Ising model on the pyrochlore lattice, with J₁, J₂, J₃, J₅ and J₆

The infinite pyrochlore lattice has sites (0,0,0), (1,1,0), (1,0,1), (0,1,1), repeated with periods (2,2,0), (2,0,2) and (0,2,2), with metric R² = x² + y² + z². Each site has a spin σ = ±1, and H = Σ J σᵢσⱼ, counting each pair once, with couplings labelled by symmetry class.

class | R² | example | pairs per site
1 | 2 | (0,0,0) to (1,1,0) | 3
2 | 6 | (0,0,0) to (2,−1,1) | 6
3 | 8 | (0,0,0) to (−2,2,0), no site at its midpoint | 3
5 | 14 | (0,0,0) to (3,2,1) | 12
6 | 16 | (0,0,0) to (4,0,0) | 3

Bound the ground-state energy per site, E₀, for (J₁, J₂, J₃, J₅, J₆) = (6, −2, −1, −1, −1), (12, 13, 6, −6, 4), (3, 1, 2, 1, −1) and (10, 1, −1, −1, 1).

With spatial averages C = ⟨σᵢσⱼ⟩, the energy per site is E = 3J₁C₁ + 6J₂C₂ + 3J₃C₃ + 12J₅C₅ + 3J₆C₆. An inequality that holds in every state of a small cluster can be averaged over all the cluster's symmetry images. That makes it a linear constraint on these moments in any configuration, periodic or not. Below, a, b, c, … are the values on a cluster's sites, in order, and brackets give the classes of their pairs. Each step adds a constraint that the last optimum violates, and minimizes E again. The steps were picked from a wider search, with the final certificate known.

For (6, −2, −1, −1, −1), E = 18C₁ − 12C₂ − 3C₃ − 12C₅ − 3C₆. Term by term, E ≥ −48 at the moments (C₁, C₂, C₃, C₅, C₆) = (−1, 1, 1, 1, 1).
On the triangle a (0,0,0), b (1,1,0), c (2,−1,1) [ab in class 1; ac, bc in 2], ⟨(a+b−c)²⟩ = 3 + 2C₁ − 4C₂ ≥ 1, as the sum is odd, so L₁ = 1 + C₁ − 2C₂ ≥ 0. It was −2 at the last optimum; now linear programming gives E ≥ −36 at (−1, 0, 1, 1, 1).
On the triangle a (0,0,0), b (1,1,0), c (3,−2,1) [ab in 1; ac, bc in 5], (a+b−c)² ≥ 1 gives L₂ = 1 + C₁ − 2C₅ ≥ 0. It was −2; now E ≥ −24 at (−1, 0, 1, 0, 1).
On (0,0,0), (1,1,0), (1,0,1) [all pairs in class 1], (a+b+c)² ≥ 1 gives L₃ = 1 + 3C₁ ≥ 0. It was −2; now E ≥ −20 at (−1/3, 1/3, 1, 1/3, 1).
On (2,−2,0), (0,0,0), (1,0,1) [bc in 1; ac in 2; ab in 3], (b+c−a)² ≥ 1 gives L₄ = 1 + C₁ − C₂ − C₃ ≥ 0. It was −2/3; now E ≥ −18 at (−1/3, 1/3, 1/3, 1/3, 1).
On a (0,0,0), b (1,1,0), c (1,0,1), d (3,2,1), e (3,1,2) [ab, ac, bc, de in 1; bd, ce in 2; be, cd in 3; ad, ae in 5], ⟨(a+b+c−d−e)²⟩ = 5 + 8C₁ − 4C₂ − 4C₃ − 4C₅ ≥ 1, so L₅ = 1 + 2C₁ − C₂ − C₃ − C₅ ≥ 0. It was −2/3; now E ≥ −16 at (−1/3, 1/3, −1/3, 1/3, 1).
The certificate is E + 16 = (9/2)L₁ + (9/2)L₂ + L₃ + 3L₅ + 3(1 − C₆), in which no term is negative. From above, a search of periodic cells suggests σ = −1 only where 2x + y ≡ 0, 3 mod 4 (8-site cell). Per cell 16 of 24, 16 of 48, 16 of 24, 32 of 96 and 0 of 24 pairs are antiparallel, which matches the optimum, so E₀ = −16.
Relative to the ordering energy (a uniformly random configuration’s energy minus this one’s), 16, the gap went 200%, 125%, 50%, 25%, 13%, 0, and dropping one constraint reopens it to 38% (L₁), 38% (L₂), 13% (L₃) or 13% (L₅). For general couplings the multipliers are (3J₃ − 6J₂)/2 on L₁, (3J₃ − 12J₅)/2 on L₂, J₁ + J₂ + J₃ + 2J₅ on L₃, −3J₃ on L₅ and −3J₆ on (1 − C₆). Varying J₃ alone, the proof holds for −2 ≤ J₃ ≤ 0. Below −2 the structure is beaten by σ = +1 everywhere, with moments (1, 1, 1, 1, 1).

For (12, 13, 6, −6, 4), E = 36C₁ + 78C₂ + 18C₃ − 72C₅ + 12C₆. With L₁ to L₅, E ≥ −144 at (−1/3, −1, −1, 1/3, −1).
On (0,0,0), (2,3,1), (3,1,2) [bc in 2; ab, ac in 5], (b+c−a)² ≥ 1 gives L₆ = 1 + C₂ − 2C₅ ≥ 0. It was −2/3; now E ≥ −120 at (−1/3, −1, −1, 0, −1).
On (2,2,0), (1,0,1), (3,1,2) [all pairs in class 2], (a+b+c)² ≥ 1 gives L₇ = 1 + 3C₂ ≥ 0. It was −2; now E ≥ −92 at (−1/3, −1/3, −1, 1/3, −1).
On (0,0,0), (−2,2,0), (−2,0,2) [all pairs in class 3], (a+b+c)² ≥ 1 gives L₈ = 1 + 3C₃ ≥ 0. It was −2; now E ≥ −80 at (−1/3, −1/3, −1/3, 1/3, −1).
On (0,0,0), (4,0,0), (2,−1,1) [ac, bc in 2; ab in 6], (a+b+c)² ≥ 1 gives L₉ = 1 + 2C₂ + C₆ ≥ 0. It was −2/3; now E ≥ −72 at (−1/3, −1/3, −1/3, 1/3, −1/3).
On a (1,1,0), b (2,2,0), c (1,0,1), d (3,2,1), e (2,0,2), f (3,1,2), g (0,3,3) [ab, ac, bd, ce, df, ef in 1; ad, ae, bc, bf, cf, de in 2; af, be, cd in 3; ag, bg, cg, dg, eg, fg in 5], ⟨(a+b+c+d+e+f−g)²⟩ = 7 + 12C₁ + 12C₂ + 6C₃ − 12C₅ ≥ 1, so L₁₀ = 1 + 2C₁ + 2C₂ + C₃ − 2C₅ ≥ 0. It was −4/3; now E ≥ −48 at (−1/6, −1/3, 2/3, 1/3, −1/3).
The certificate is E + 48 = 18L₆ + 12L₉ + 18L₁₀. Take σ = −1 only at (0,2,−2), (1,3,−2), (0,0,0), (1,1,0), (−2,2,0), (3,3,0), (1,0,1), (0,1,1), (3,2,1), (−2,3,1), (−2,0,2), (3,1,2), (−1,0,3), (2,1,3), (1,2,3), (0,3,3), with periods (0,4,0), (4,0,4), (4,0,−4) (32-site cell). Per cell 48 of 96, 128 of 192, 32 of 96, 128 of 384 and 64 of 96 pairs are antiparallel, and the moments are (0, −1/3, 1/3, 1/3, −1/3), so E₀ = −48.
Relative to the ordering energy, 48, the gap went 200%, 150%, 92%, 67%, 50%, 0, and dropping one constraint reopens it to 50% (L₆), 17% (L₉) or 50% (L₁₀). The simpler choice of σ = −1 only at (0,0,0), (2,2,0), (1,5,0), (0,1,1), (3,2,1), (1,4,1), (1,3,2), (0,3,3), with periods (2,0,2), (2,4,−2), (−2,4,2) (16-site cell) has moments (−1/3, 0, −1/3, 0, −1), so the certificate's nonzero term is L₆ = 1, and it lies 18·1 = 18 above the lower bound.

For (3, 1, 2, 1, −1), E = 9C₁ + 6C₂ + 6C₃ + 12C₅ − 3C₆. With L₁ to L₁₀, E ≥ −22 at (−1/3, −1/3, −1/3, −1, 1).
On (3,1,−2), (0,0,0), (2,3,1) [all pairs in class 5], (a+b+c)² ≥ 1 gives L₁₁ = 1 + 3C₅ ≥ 0. It was −2; now E ≥ −14 at (−1/3, −1/3, −1/3, −1/3, 1).
On the sites of L₁₀, ⟨(a+b+c+d+e+f+g)²⟩ = 7 + 12C₁ + 12C₂ + 6C₃ + 12C₅ ≥ 1, so L₁₂ = 1 + 2C₁ + 2C₂ + C₃ + 2C₅ ≥ 0. It was −4/3; now E ≥ −10 at (−1/3, 1/3, −1/3, −1/3, 1).
On (0,0,0), (4,0,0), (3,2,1) [bc in 2; ac in 5; ab in 6], (a−b+c)² ≥ 1 gives L₁₃ = 1 − C₂ + C₅ − C₆ ≥ 0. It was −2/3; now E ≥ −8 at (−1/3, 0, −1/3, 0, 1).
The certificate is E + 8 = (1/2)L₈ + (9/2)L₁₂ + 3L₁₃. Take σ = −1 only where y ≡ 0, 3 mod 4 (8-site cell). Per cell 8 of 24, 32 of 48, 16 of 24, 64 of 96 and 0 of 24 pairs are antiparallel, and the moments are (1/3, −1/3, −1/3, −1/3, 1), so E₀ = −8.
Relative to the ordering energy, 8, the gap went 175%, 75%, 25%, 0, and dropping one constraint reopens it to 13% (L₈), 75% (L₁₂) or 25% (L₁₃). The simpler choice of σ = −1 only where z ≡ 0 mod 2 (4-site cell) has moments (−1/3, −1/3, 1, −1/3, 1), so the certificate's nonzero term is L₈ = 4, and it lies (1/2)·4 = 2 above the lower bound.

For (10, 1, −1, −1, 1), E = 30C₁ + 6C₂ − 3C₃ − 12C₅ + 3C₆. With L₁ to L₁₃, E ≥ −16 at (−1/3, −1/3, 5/9, 1/9, −1/3).
On a (2,1,−1), b (1,2,−1), c (0,0,0), d (1,1,0), e (2,2,0), f (3,3,0), g (2,−1,1), k (1,0,1), l (0,1,1), m (4,1,1), o (3,2,1), p (2,3,1), r (1,−1,2), s (2,0,2), t (3,1,2), u (4,2,2), v (3,0,3), w (2,1,3), add these lines, whose means follow the arrows:
  10(bd + be + cd + ck + ef + fo + kr + ou + rs + sv + tu + tv) + 9(ad + ae + de + dk + dl + eo + ep + gk + gs + kl + ks + mo + mt + op + ot + st + sw + tw) + 8(ab + cl + fp + gr + mu + vw) → 330C₁
  5(bc + bf + cr + fu + rv + uv) − (ac + af + ak + ao + bl + bp + cg + dg + dp + el + em + fm + gt + gv + kw + lr + ls + ms + mv + ow + pt + pu + rw + uw) − 3(do + ds + ek + et + kt + os) → −12C₂
  −3(ag + am + gm + lp + lw + pw) − 8(dt + es + ko) → −42C₃
  −5(ar + au + bg + bm + bs + bt + co + cp + ct + cw + du + dv + er + ev + fk + fl + fs + fw + gu + ku + lv + mr + or + pv) → −120C₅
  10(aw + gp + lm) → 30C₆
Over 2¹⁸ states the least sum is −126, so L₁₄ = 21 + 55C₁ − 2C₂ − 7C₃ − 20C₅ + 5C₆ ≥ 0. It was −40/9; now E ≥ −316/23 at (−11/69, −1/3, 15/23, 1/3, −1/3).
On (0,0,0), (−2,2,0), (1,0,1) [ac in 1; ab in 3; bc in 5], (a−b+c)² ≥ 1 gives L₁₅ = 1 + C₁ − C₃ − C₅ ≥ 0. It was −10/69; now E ≥ −96/7 at (−13/63, −1/3, 5/9, 5/21, −1/3).
On the sites of L₁₄, add:
  2(ab + ad + ae + cl + de + dk + dl + eo + ep + fp + gk + gr + gs + kl + ks + mo + mt + mu + op + ot + st + sw + tw + vw) + bd + be + cd + ck + ef + fo + kr + ou + rs + sv + tu + tv → 60C₁
  ak + ao + bc + bf + cr + dg + do + dp + ds + ek + el + em + et + fu + gt + kt + kw + ls + ms + os + ow + pt + rv + uv → 24C₂
  −(ag + am + gm + lp + lw + pw) → −6C₃
  −(ar + au + bg + bm + bs + bt + co + cp + ct + cw + du + dv + er + ev + fk + fl + fs + fw + gu + ku + lv + mr + or + pv) → −24C₅
  2(aw + gp + lm) → 6C₆
Over 2¹⁸ states the least sum is −24, so L₁₆ = 4 + 10C₁ + 4C₂ − C₃ − 4C₅ + C₆ ≥ 0. It was −26/21; now E ≥ −205/17 at (−2/17, 1/102, 5/51, 15/34, −1).
On (0,0,0), (4,0,0), (2,3,1) [ac, bc in 5; ab in 6], (a+b−c)² ≥ 1 gives L₁₇ = 1 − 2C₅ + C₆ ≥ 0. It was −15/17; now E ≥ −12 at (−1/3, 0, −1/3, 0, −1).
The certificate is E + 12 = (2/31)L₈ + (5/31)L₁₀ + (8/31)L₁₄ + (48/31)L₁₆ + (5/31)L₁₇. Take σ = −1 only at (0,0,0), (2,2,0), (1,5,0), (0,1,1), (3,2,1), (1,4,1), (1,3,2), (0,3,3), with periods (2,0,2), (2,4,−2), (−2,4,2) (16-site cell). Per cell 32 of 48, 48 of 96, 32 of 48, 96 of 192 and 48 of 48 pairs are antiparallel, which matches the optimum, so E₀ = −12.
Relative to the ordering energy, 12, the gap went 33%, 14%, 14%, 0.49%, 0, and dropping one constraint reopens it to 0.76% (L₁₀), 9.5% (L₁₄), 14% (L₁₆) or 0.49% (L₁₇). Dropping just L₈ costs nothing. As C₆ = −1 + (15/31)L₈ − (40/31)L₁₀ − (2/31)L₁₄ + (19/31)L₁₆ + (22/31)L₁₇, and C₆ ≥ −1 always, any configuration within ε of E₀ has −1 ≤ C₆ ≤ −1 + (15/2)ε.

The searches whose results were kept took 2 s.